Anisotropic Rabi model: lowest level of a sector

A doublet (σz = ±1, σ₊ = σ₋† = |↑⟩⟨↓|) couples to an untruncated oscillator a. In units of a's quantum,
H = a†a + 0.1σz + 0.6(aσ₊ + a†σ₋) + (a†σ₊ + aσ₋).
Enclose the lowest energy E among the states that H connects to |0,↓⟩ (no quanta).

Bounds are rounded outwards (lower ones down, upper ones up). Gaps, misses and percentage errors come from the printed numbers.

aσ₊ annihilates |0,↓⟩, and a†σ₊ and a†σ₋ alternately generate |0,↓⟩, |1,↑⟩, |2,↓⟩, |3,↑⟩, |4,↓⟩, …. In this chain d(n) = ⟨n|H|n⟩ and β(n) = ⟨n−1|H|n⟩², counting sites from 0.
|2j,↓⟩: d(2j) = 2j − 0.1, β(2j) = 0.36(2j).
|2j+1,↑⟩: d(2j+1) = (2j+1) + 0.1 = 2j + 1.1, β(2j+1) = 2j+1.
Thus d = −0.1, 1.1, 1.9, 3.1, 3.9, 5.1, 5.9, 7.1, … and β = 0, 1, 0.72, 3, 1.44, 5, 2.16, 7, ….

For any weight q > 0, a link can lower the energy by at most qψ(n)² + (β/q)ψ(n−1)², by a completed square. So H ≥ diag R, with R(n) = d(n) − q(n) − β(n+1)/q(n+1) and q(0) = 0. The weights q(2j) = 2j and q(2j+1) = 2j+1 give
R(2j) = 2j − 0.1 − 2j − 1 = −1.1,
R(2j+1) = 2j + 1.1 − (2j+1) − 0.36 = −0.26.
So R = −1.1, −0.26, −1.1, −0.26, −1.1, … and E ≥ R(0) = −1.1.

Now keep sites 0 to 5 exact. For the tail, q(2j) = 0.8(2j) and q(2j+1) = 0.8(2j+1) give
R(2j) = 2j − 0.1 − 0.8(2j) − 1.25 = 0.4j − 1.35,
R(2j+1) = 2j + 1.1 − 0.8(2j+1) − 0.45 = 0.4j − 0.15.
Beyond site 5, R(n) ≥ R(6) = −0.15 ≥ x = −0.777, so there the pivots of H − x, eliminated inwards by p(n) = d(n) − x − β(n+1)/p(n+1), are at least q(n). From q(6) = 4.8, rounding down:
p(5): 5.877 − 2.16/4.8 → 5.427
p(4): 4.677 − 5/5.427 → 3.755
p(3): 3.877 − 1.44/3.755 → 3.493
p(2): 2.677 − 3/3.493 → 1.818
p(1): 1.877 − 0.72/1.818 → 1.48
p(0): 0.677 − 1/1.48 → 0.001
All are positive, so E ≥ −0.777. The state ψ = (50, −34, 16, −8, 2, −1) has Σψ² = 3981 and Σdψ² = −250 + 1271.6 + 486.4 + 198.4 + 15.6 + 5.1 = 1727.1, and the links subtract 2(1700√1 + 544√0.72 + 128√3 + 16√1.44 + 2√5) ≥ 4813.9, so ⟨H⟩ ≤ (1727.1 − 4813.9)/3981 ≤ −0.775.

The coupling lowers the level by S = d(0) − E ≈ 0.676. Each row is a separate certificate, whose pivots keep more digits than the worked ones.
last site kept | lower (pivots) | upper (chain cut there) | gap/S | time
1 | −0.95 (tail) | −0.66 | 0.43 | 4 ms
2 | −0.808 | −0.738 | 0.10 | 3 ms
4 | −0.7765 | −0.7747 | 0.0027 | 3 ms
5 | −0.77587 | −0.77575 | 1.8e-4 | 4 ms
7 | −0.77584972 | −0.77584880 | 1.4e-6 | 5 ms
9 | −0.7758495482 | −0.7758495436 | 6.8e-9 | 5 ms
(tail): set by the least R further out.

The bound −1.1 misses by 48% of S, of which 79% is ⟨R⟩ − R(0) and 21% the dropped squares. Uncertified, ⟨a†a⟩ ≈ 0.468 and ⟨σz⟩ ≈ −0.392.

Second-order perturbation theory about site 0 gives −0.1 − 1/1.2 ≈ −0.933, which is too low by 23% of S. Fourth order adds (1/1.2²)(1/1.2 − 0.72/2) ≈ 0.329, and the sum, −0.604, is too high by 25% of S. Without the odd links (rotating-wave approximation) the lowest level is the unpaired |0,↓⟩, at −0.1, which is too high by 100% of S.

With the couplings scaled by λ, new round weights, and the miss and S taken from each row's upper bound:
λ | bound from the least R | E | its miss/S
0.25 | −0.1625 | [−0.1509, −0.1508] | 23%
0.5 | −0.3500 | [−0.2923, −0.2922] | 30%
1.5 | −2.350 | [−1.516, −1.515] | 59%
2 | −4.10 | [−2.60, −2.59] | 61%
3 | −9.10 | [−5.78, −5.77] | 59%